Whole electrons as constraints: BS⁻ as its bond stretches, (8e, 7o)

The bond length is set to r = 1.69, 3.4, 4.2 and 5.4 Å. At each point H is the Coulomb Hamiltonian of 8 electrons in the 7 active orbitals of a ¹A₁ CASSCF/cc-pVDZ solution, with 7 inner orbitals (5 a₁, 1 b₁, 1 b₂) kept full. This finite model is defined by its integrals in double precision, and its lower bounds say nothing about the continuum.

The active orbitals are rotated to diagonalize their Löwdin population on one side of the bond, A (B), assigned to A if that exceeds ½, and made natural within each side. At 5.4 Å, A has orbitals 1, 2, 3 and 4 of these (C2v labels):
1 (a₁): B 2sσ
2 (b₁): B 2pπ
3 (b₂): B 2pπ
4 (a₁): B 2pσ
5 (b₂): S 3pπ
6 (a₁): S 3pσ
7 (b₁): S 3pπ

E(r) is H's lowest singlet eigenvalue, in millihartree (mEh) from −422.270 hartree, and the stretching energy is E(5.4 Å) − E(1.69 Å). Do the density-matrix lower bounds share out fractions of an electron, and what does it buy to forbid that?

Energy bounds are rounded outwards (lower ones down, upper ones up). The gaps and percentages that follow come from the printed numbers.

⟨H⟩ is linear in the one- and two-electron density matrices (the moments), so its minimum under conditions that every state obeys is a lower bound, here certified in interval arithmetic. The minimizing moments are called the optimum. With annihilators a, occupations n = a†a and their total N, ⟨B†B⟩ ≥ 0 for any linear combination B of monomials aa (D), a†a† (Q) or a†a (G). For aaa (T1) or a†aa (T2), the three-electron terms cancel in ⟨B†B + BB†⟩ ≥ 0. The moments are spin-invariant, and obey the sum rules ⟨X(N − 8)⟩ = ⟨XS_z⟩ = 0 for X = 1 or a†a.

A count K, meaning a sum of occupations with integer coefficients, has integer eigenvalues, so ⟨(K − j)(K − j − 1)⟩ ≥ 0 for every whole j. This cut is linear in the moments. It says that if ⟨K⟩ has the fractional part f, then K's variance is at least f(1 − f), where G only asks for 0.

Full CI gives a numerically exact trial state Ψ, and a stretching energy of 203.189 mEh. Each lower bound below is followed by its gap to the trial energy, as a share of that. N_A counts the active electrons on A, and is listed by its mean and variance (rounded and uncertified). A ! marks a variance that no state could have.
r | E ≤ | N_A in Ψ | E ≥ by DQG | its N_A | E ≥ by DQG+T1+T2 | its N_A
1.69 Å | 0.393 | 3.757, 0.721 | −5.42 (2.9%) | 3.763, 0.693 | 0.141 (0.12%) | 3.758, 0.718
3.4 Å | 180.77 | 3.150, 0.158 | 162.14 (9.2%) | 3.274, 0.113 ! | 174.88 (2.9%) | 3.252, 0.118 !
4.2 Å | 196.875 | 3.029, 0.028 | 181.95 (7.3%) | 3.188, 0.020 ! | 192.24 (2.3%) | 3.142, 0.021 !
5.4 Å | 203.582 | 3.002, 0.002 | 182.5 (10%) | 3.219, 0.001 ! | 193.05 (5.2%) | 3.172, 0.002 !
So at 5.4 Å, DQG and DQG+T1+T2 share the charge between the sides as no state or mixture of states could.

At 5.4 Å, Ψ has the leading weights |2100221⟩ 0.943, |0120221⟩ 0.027, |0102221⟩ 0.025, |1101221⟩ 0.0027 (digits are occupations), and the mean occupations 1.89, 1.00, 0.05, 0.05, 2.00, 2.00, 1.00. The DQG optimum has 1.86, 1.07, 0.21, 0.08, 1.42, 2.00, 1.36. Another singlet lies within 1 mEh of Ψ, so a difference in occupations need not be an error. A search over coefficients 0 and ±1 now adds, at first one at a time, cuts that are violated by over 0.001 (n with no arrow counts both spins). Each line describes the optimum under the cuts above it, only the first few are shown, and a sum marked ≈ was taken before rounding. From DQG, each line's cut is the best of up to six tried, except an opening one for N_A.

From DQG, where E ≥ 182.5:
K = N_A = n₁ + n₂ + n₃ + n₄ has the mean 1.857 + 1.069 + 0.209 + 0.084 ≈ 3.219 and, from its terms' variances and covariances, the variance 0.263 + 0.064 + 0.233 + 0.153 + 2(0.034 − 0.154 − 0.146 − 0.086 − 0.009 + 0.005) ≈ 0.001, below 0.219×0.781 = 0.171 (in Ψ, 3.002 and 0.002). Imposing ⟨(K − 3)(K − 4)⟩ ≥ 0 gives E ≥ 197.61, with 72% of the gap closed.
K = n₁↓ + n₅↓ + n₇↓ − n₁↑ has the mean 1.500 and the variance 0.225, below 0.500×0.500 = 0.250 (in Ψ, 1.500 and 0.251). Imposing ⟨(K − 1)(K − 2)⟩ ≥ 0 gives E ≥ 198.38, with 75% of the gap closed so far.
K = n₁ + n₃ + n₄ − n₅ − n₆ − n₇ has the mean −2.965 and the variance 0.015, below 0.035×0.965 = 0.034 (in Ψ, −2.996 and 0.008). Imposing ⟨(K + 3)(K + 2)⟩ ≥ 0 gives E ≥ 198.53, with 76% of the gap closed so far.
K = n₁↓ + n₂↑ + n₃↓ + n₄↑ + n₆↑ has the mean 2.500 and the variance 0.237, below 0.500×0.500 = 0.250 (in Ψ, 2.500 and 0.251). Imposing ⟨(K − 2)(K − 3)⟩ ≥ 0 gives E ≥ 198.86, with 78% of the gap closed so far.
K = n₁↑ + n₅ + n₆ + n₇ has the mean 5.931 and the variance 0.049, below 0.931×0.069 = 0.064 (in Ψ, 5.944 and 0.053). Imposing ⟨(K − 5)(K − 6)⟩ ≥ 0 gives E ≥ 199.00, with 78% of the gap closed so far.

From DQG+T1+T2, where E ≥ 193.05:
K = N_A = n₁ + n₂ + n₃ + n₄ has the mean 3.172 and the variance 0.002, below 0.172×0.828 = 0.142 (in Ψ, 3.002 and 0.002). Imposing ⟨(K − 3)(K − 4)⟩ ≥ 0 gives E ≥ 203.578, with 99.96% of the gap closed.

At 3.4 Å, the orbitals are 1 [B 2sσ, a₁], 2 [B 2pσ, a₁], 3 [B 2pπ, b₁], 4 [B 2pπ, b₂], 5 [S 3pπ, b₁], 6 [S 3pπ, b₂] and 7 [S 3pσ, a₁], with the first 4 on A. Ψ has the leading weights |2001212⟩ 0.276, |2010122⟩ 0.276, |2100221⟩ 0.231, |2101211⟩ 0.061, and the mean occupations 1.90, 0.43, 0.41, 0.41, 1.63, 1.63, 1.60. The DQG optimum has 1.85, 0.50, 0.46, 0.46, 1.61, 1.61, 1.52.

From DQG, where E ≥ 162.14:
K = N_A = n₁ + n₂ + n₃ + n₄ has the mean 1.851 + 0.501 + 0.461 + 0.461 ≈ 3.274 and, from its terms' variances and covariances, the variance 0.267 + 0.293 + 0.330 + 0.330 + 2(−0.085 − 0.096 − 0.096 − 0.062 − 0.062 − 0.153) ≈ 0.113, below 0.274×0.726 = 0.199 (in Ψ, 3.150 and 0.158). Imposing ⟨(K − 3)(K − 4)⟩ ≥ 0 gives E ≥ 165.60, with 19% of the gap closed.
K = n₁↑ + n₂↓ + n₃↓ + n₄↓ + n₅↓ + n₆↓ + n₇↓ − n₁↓ − n₂↑ − n₃↑ − n₄↑ − n₇↑ has the mean 1.632 and the variance 0.173, below 0.632×0.368 = 0.233 (in Ψ, 1.626 and 0.248). Imposing ⟨(K − 1)(K − 2)⟩ ≥ 0 gives E ≥ 166.47, with 23% of the gap closed so far.
K = n₁↑ + n₇↑ − n₁↓ has the mean 0.761 and the variance 0.161, below 0.761×0.239 = 0.182 (in Ψ, 0.799 and 0.162). Imposing ⟨K(K − 1)⟩ ≥ 0 gives E ≥ 167.40, with 28% of the gap closed so far.

From DQG+T1+T2, where E ≥ 174.88:
K = N_A = n₁ + n₂ + n₃ + n₄ has the mean 3.252 and the variance 0.118, below 0.252×0.748 = 0.188 (in Ψ, 3.150 and 0.158). Imposing ⟨(K − 3)(K − 4)⟩ ≥ 0 gives E ≥ 176.82, with 33% of the gap closed.

The lower bounds after up to 30 such cuts each (at most 12 a round), with the share of each gap that the cut for N_A alone closes, and that all of them close (– if the search found none violated by over 0.001 at the start, or there was no gap):
r | DQG and cuts | N_A alone | all cuts | DQG+T1+T2 and cuts | N_A alone | all cuts
1.69 Å | −5.31 (2.8%) | – | 1.9% | 0.141 (0.12%) | – | –
3.4 Å | 167.90 (6.3%) | 19% (E ≥ 165.60) | 31% | 176.82 (1.9%) | 33% (E ≥ 176.82) | 33%
4.2 Å | 190.71 (3.0%) | 53% (E ≥ 189.82) | 59% | 196.736 (0.068%) | 97% (E ≥ 196.736) | 97%
5.4 Å | 199.22 (2.1%) | 72% (E ≥ 197.61) | 79% | 203.578 (0.0020%) | 99.96% (E ≥ 203.578) | 99.96%

At 5.4 Å, DQG with cuts (4.6 s, the whole search included) is tighter than DQG+T1+T2 without (1 s). In this orbital space the stretching energy is at least 182.5 − 0.393 = 182.107 mEh by DQG, and at least 203.578 − 0.393 = 203.185 by DQG+T1+T2 and cuts.